The 2pσ level of BHe⁶⁺ at R = 2 bohr

An electron in ℝ³ has H = −½Δ − 5/r_A − 2/r_B in atomic units, with A and B fixed 2 apart. In ξ = (r_A+r_B)/2 and η = (r_B−r_A)/2, 2pσ has axial angular momentum m = 0, no node in ξ and one node in η. We enclose the 2pσ eigenvalue E.

Bounds are rounded outwards (lower ones down, upper ones up). Gaps and percentages come from the printed numbers, unless stated otherwise.

At R = 0 the level is the 2p state of charge 7, at −49/8. 1sσ and 2pσ never cross, so at large R they end at −25/2 (n = 1 on A) and −25/8 (n = 2 on A), 2pσ with parabolic numbers n₁ = 0, n₂ = 1. The multipole series −25/8 − 2/R − 6/(5R²) − 12/(25R³) estimates −4.49, without proof.

With E = −(1/2)p², 2r_Ar_B(H−E) splits into
X = −∂(ξ²−1)∂ + p²(ξ²−1) − 14ξ on ξ > 1 and Y = −∂(1−η²)∂ + p²(1−η²) − 6η on |η| < 1.
Let α be X's lowest eigenvalue, and β Y's second. Both grow with p, and they cancel at the p of 2pσ. So any p and λ with α ≥ λ ≥ −β prove E ≥ −(1/2)p², and the reverse inequalities prove the reverse.

For a lower bound take p = 3.13 and λ = −9.15, and put ν = 14/2p = 700/313 and x = 6.26(ξ−1). Expand in Laguerre functions, f = e^(−x/2) Σ cₖLₖ(x). X is the diagonal 12.52(k+1/2) − ν(ν−1) − 14, plus D†D with D = x d/dx + x/2 − 387/313. D†D is a sum of squares that link neighbouring k. Dropping the squares that reach k ≥ 2 can only lower X + 9.15. It leaves a diagonal tail ≥ 23.6 and this form, exact in the proof and rounded here:
−1.355c₀² + 11.16c₁² + (1.236c₀ + c₁)².
Gaussian elimination, here and below on the exact form, gives the pivots 0.174 (c₀), 3.36 (c₁). Each negative one counts an eigenvalue under λ, and with no negative pivot, α ≥ −9.15.

On series Σ (2l+1)uₗPₗ(η) of Legendre polynomials, Y − 9.15 has the form Σ [(2l+1)(l²+l−15.15)uₗ² + 6(l+1)(uₗ−uₗ₊₁)² + 9.7969(l+1)(l+2)(uₗ−uₗ₊₂)²/(2l+3)]. Dropping the squares that reach l ≥ 7 leaves a tail ≥ 40.85 and this symmetric 7×7 band matrix:
l | diagonal | to l+1 | to l+2 | pivot
0 | −2.619 | −6 | −6.531 | −2.62
1 | −9.694 | −12 | −11.76 | 4.05
2 | 7.576 | −18 | −16.79 | 21.7
3 | 53.48 | −24 | −21.77 | 15.3
4 | 141.2 | −30 | −26.72 | 64.2
5 | 251.1 | −36 | – | 134
6 | 411.8 | – | – | 367
With one negative pivot, β ≥ 9.15 and E ≥ −(1/2)(3.13)² ≥ −4.899.

For an upper bound keep every square, but set the coefficients with k ≥ 2 or l ≥ 7 to zero, which can only raise α and β. At p = 3.1, λ = −9.15 and ν = 70/31, X + 9.15 gives
−1.491c₀² + 10.91c₁² + (1.258c₀ + c₁)² + (0.2581c₁)²,
which is about −1.1 at (c₀, c₁) = (7, −1), so α < −9.15. Y − 9.15 gives Σ [(2l+1)(l²+l−15.15)uₗ² + 6(l+1)(uₗ−uₗ₊₁)² + 9.61(l+1)(l+2)(uₗ−uₗ₊₂)²/(2l+3)]:
l | diagonal | to l+1 | to l+2 | pivot
0 | −2.743 | −6 | −6.407 | −2.74
1 | −9.918 | −12 | −11.53 | 3.20
2 | 7.131 | −18 | −16.47 | 20.8
3 | 52.84 | −24 | −21.36 | 5.78
4 | 140.3 | −30 | −26.21 | −55.5
5 | 281.8 | −36 | – | 609
6 | 489.1 | – | – | 500
With 2 negative pivots, β < 9.15 and E < −4.805.

Keeping N Laguerre and L Legendre terms, and tuning p, gives these bounds on E. The spreads are the distances between the two bounds on α, and on β, at the true p.
N | L | α spread | β spread | lower | upper | gap/(−E) | time
0 | 0 | – | – | −39.8 | none | – | 6 ms
2 | 3 | 0.0006 | 4 | −9.34 | −4.60 | 98% | 8 ms
2 | 5 | 0.0006 | 0.5 | −5.07 | −4.83 | 4.9% | 8 ms
2 | 7 | 0.0006 | 0.005 | −4.8539 | −4.8510 | 0.060% | 7 ms
3 | 9 | 2×10⁻⁶ | 2×10⁻⁵ | −4.8512735 | −4.8512645 | 0.00019% | 7 ms
4 | 11 | 2×10⁻⁸ | 2×10⁻⁸ | −4.851264971 | −4.851264949 | 4.5×10⁻⁷% | 8 ms
The first row, with no squares, solves 2p + 7/p − 49/p² = 18. With long cuts but one whole group of squares omitted, the bound is −16.9 without p²(1−η²) (248% too low), −14.3 without 6(1−η) (195% too low) and −5.44 without D†D (12% too low). The estimate −4.49 was 7.4% too high.

Uncertified, the eigenfunctions of X and Y for 2pσ have ⟨ξ⟩ = 1.197, ⟨ξ²⟩ = 1.470, ⟨η⟩ = −0.302 and ⟨η²⟩ = 0.423. So ⟨1/r_A⟩ = (1.197 − 0.302)/(1.470 − 0.423) = 0.855, ⟨1/r_B⟩ = (1.197 + 0.302)/(1.470 − 0.423) = 1.43. Their unrounded values give ⟨−½Δ⟩ = 2.29 and, by the virial theorem, dE/dR = 1.3.

Stretching BHe⁶⁺ in 2pσ, cuts that reach a gap of 0.01% before rounding give:
R | p | N | L | E
1 | 1.8 | 2 | 7 | [−6.6521, −6.6519]
2 | 3.1 | 2 | 8 | [−4.8517, −4.8512]
3 | 4.2 | 3 | 10 | [−3.9994, −3.9993]
5 | 6.7 | 2 | 12 | [−3.5790, −3.5786]
8 | 10 | 2 | 15 | [−3.3951, −3.3948]
15 | 19 | 2 | 20 | [−3.2639, −3.2638]
At R = 1 the level is below both its limits, so neither −49/8 nor −25/8 bounds it from below.